Periodic minorants for the fluxonium potential 0.25φ² + 10 cos φ + 5 cos 2φ

A Josephson junction shunted by an inductor, at half a flux quantum, has H = 4n² + V in units of its charging energy, with V = 0.25φ² + 10 cos φ + 5 cos 2φ. Here n = −i d/dφ, and φ runs over the whole line. Bound the two lowest levels, E₀ and E₁.

Bounds, including those on π² and E₁ − E₀, are rounded outwards (lower ones down, upper ones up). Gaps come from the printed numbers.

Replacing the cosines by −15 leaves an oscillator of frequency 2, so E₀ ≥ −14.00 and E₁ ≥ −12.00. To do better, take a whole number M, put z = cos(φ/M), and keep the first J of the positive terms in φ² = M²[2(1 − z) + (1/3)(1 − z)² + (4/45)(1 − z)³ + …], for |φ| ≤ πM. Neumann cuts at ±πM only lower the levels, so in each parity the lesser of the inner level and the least V outside is a lower bound. With M = 3, V > 7.05 outside, as π² > 9.8, and J = 1 gives V ≥ 160z⁶ − 240z⁴ + 40z³ + 90z² − 34.5z − 0.5 inside. The inner problem's lowest even and odd states ψ have the sign of a factor G, so μₜ = ∫zᵗGψ dφ are moments of a positive measure (Handy and Bessis). Write (H − E)Gh(z) = GR, with primes for d/dz. Then ∫GRψ dφ = 0 is their recursion.
For E₀, with G = 1 and μ₀ = 1:
  R = ((4/9)z² − 4/9)h″ + (4/9)zh′ + (160z⁶ − 240z⁴ + 40z³ + 90z² − 34.5z − 0.5 − E)h
  160μₜ₊₆ − 240μₜ₊₄ + 40μₜ₊₃ + 90μₜ₊₂ − 34.5μₜ₊₁ + [(1/18)(8t² − 9) − E]μₜ − (4/9)t(t − 1)μₜ₋₂ = 0
  μ₆ = (1 + 2E + 69μ₁ − 180μ₂ − 80μ₃ + 480μ₄)/320
  μ₇ = (μ₁ + 18Eμ₁ + 621μ₂ − 1620μ₃ − 720μ₄ + 4320μ₅)/2880
  μ₈ = (59 + 54E + 1863μ₁ − 4906μ₂ + 36Eμ₂ − 918μ₃ + 9720μ₄ − 1440μ₅)/5760
At E = −3.2,
  h = z⁸ − 2z⁷ + 0.8z⁶ + 0.3z⁵ − 0.18z³ + 0.04z² + 0.023z + 0.0207
  h′ = 8z⁷ − 14z⁶ + 4.8z⁵ + 1.5z⁴ − 0.54z² + 0.08z + 0.023
  h″ = 56z⁶ − 84z⁵ + 24z⁴ + 6z³ − 1.08z + 0.08
  R = 160z¹⁴ − 320z¹³ − 112z¹² + 568z¹¹ − 182z¹⁰ − 283.3z⁹ + (17149/90)z⁸ − (602/225)z⁷ − (151951/4500)z⁶ + (6407/300)z⁵ − (7357/1500)z⁴ − (883/375)z³ + (899/720)z² − (29129/180000)z + 18301/900000
R is positive for −1 < z < 1, with minimum 0.0014 at z ≈ 0.786. As h > 0 too, the local energy E + R/h exceeds E, and E₀ > −3.2 (Barta).
For E₁, with G = sin(φ/6) and μ₀ = 1:
  R = ((4/9)z² − 4/9)h″ + ((8/9)z + 4/9)h′ + (160z⁶ − 240z⁴ + 40z³ + 90z² − 34.5z − 7/18 − E)h
  160μₜ₊₆ − 240μₜ₊₄ + 40μₜ₊₃ + 90μₜ₊₂ − 34.5μₜ₊₁ + [(1/18)(8t² + 8t − 7) − E]μₜ + (4/9)tμₜ₋₁ − (4/9)t(t − 1)μₜ₋₂ = 0
  μ₆ = (7 + 18E + 621μ₁ − 1620μ₂ − 720μ₃ + 4320μ₄)/2880
  μ₇ = (−8 − 9μ₁ + 18Eμ₁ + 621μ₂ − 1620μ₃ − 720μ₄ + 4320μ₅)/2880
  μ₈ = (53 + 54E + 1831μ₁ − 4942μ₂ + 36Eμ₂ − 918μ₃ + 9720μ₄ − 1440μ₅)/5760
At E = −3.2,
  h = −z⁸ − 40z⁷ + 40z⁵ + 10z⁴ − 17z³ + 6z² + 6z + 2
  h′ = −8z⁷ − 280z⁶ + 200z⁴ + 40z³ − 51z² + 12z + 6
  h″ = −56z⁶ − 1680z⁵ + 800z³ + 120z² − 102z + 12
  R = −160z¹⁴ − 6400z¹³ + 240z¹² + 15960z¹¹ − 90z¹⁰ − 15885.5z⁹ + (135467/90)z⁸ + (71356/9)z⁷ − (21416/9)z⁶ − (15143/9)z⁵ + (19663/18)z⁴ − (1897/30)z³ − (1052/15)z² + (58/15)z + 133/45
R is positive for −1 < z < 1, with minimum 0.50 at z ≈ 0.742. Also h > 0, so E₁ > −3.2.

The table has the best bounds found for other M and J too, each with an exactly checked h. Diagonalization guides the choice of M, E and the highest moment, and the times leave out the lower orders run first. The gap is from E₀'s lower bound to its best upper bound, which is given below, relative to E₁ − E₀ ≈ 0.0415.

M | J | highest moment in either parity | E₀ ≥ | E₁ ≥ | gap | seconds
3 | 1 | 24 | −2.53 | −2.49 | 4.7 | 0.6
3 | 2 | 32 | −2.367 | −2.326 | 0.80 | 1
4 | 1 | 40 | −2.44 | −2.41 | 2.6 | 2
4 | 3 | 40 | −2.3355 | −2.2940 | 0.040 | 2
5 | 4 | 56 | −2.333876 | −2.292330 | 0.0013 | 8
6 | 8 | 64 | −2.33382269 | −2.29227466 | 1.7×10⁻⁵ | 15

For M = 4 and J = 3 the potential is (28800z⁸ − 57600z⁶ + 39600z⁴ − 16z³ − 10692z² − 528z + 1111)/45. Moments up to z⁸, z¹², z¹⁶, z²⁰, z²⁴, z³² and z⁴⁰ give E₀ ≥ −6.5, −4.9, −3.6, −2.46, −2.412, −2.3371 and −2.3355.

From above, a Gaussian of variance v, and φ times it, have the energies
  1/v + 0.25v + 10 exp(−0.5v) + 5 exp(−2v)
  3/v + 0.75v + 10(1 − v) exp(−0.5v) + 5(1 − 4v) exp(−2v)

oscillator states of each parity | v | E₀ ≤ | E₁ ≤
1 | 4 | 2.61 | −0.33
4 | 2 | −2.272 | −2.18
12 | 0.6 | −2.3338208 | −2.2922731
45 | 0.8 | −2.33382198 | −2.29227439

So the best bounds put the transition energy E₁ − E₀ in [0.04154732, 0.04154830].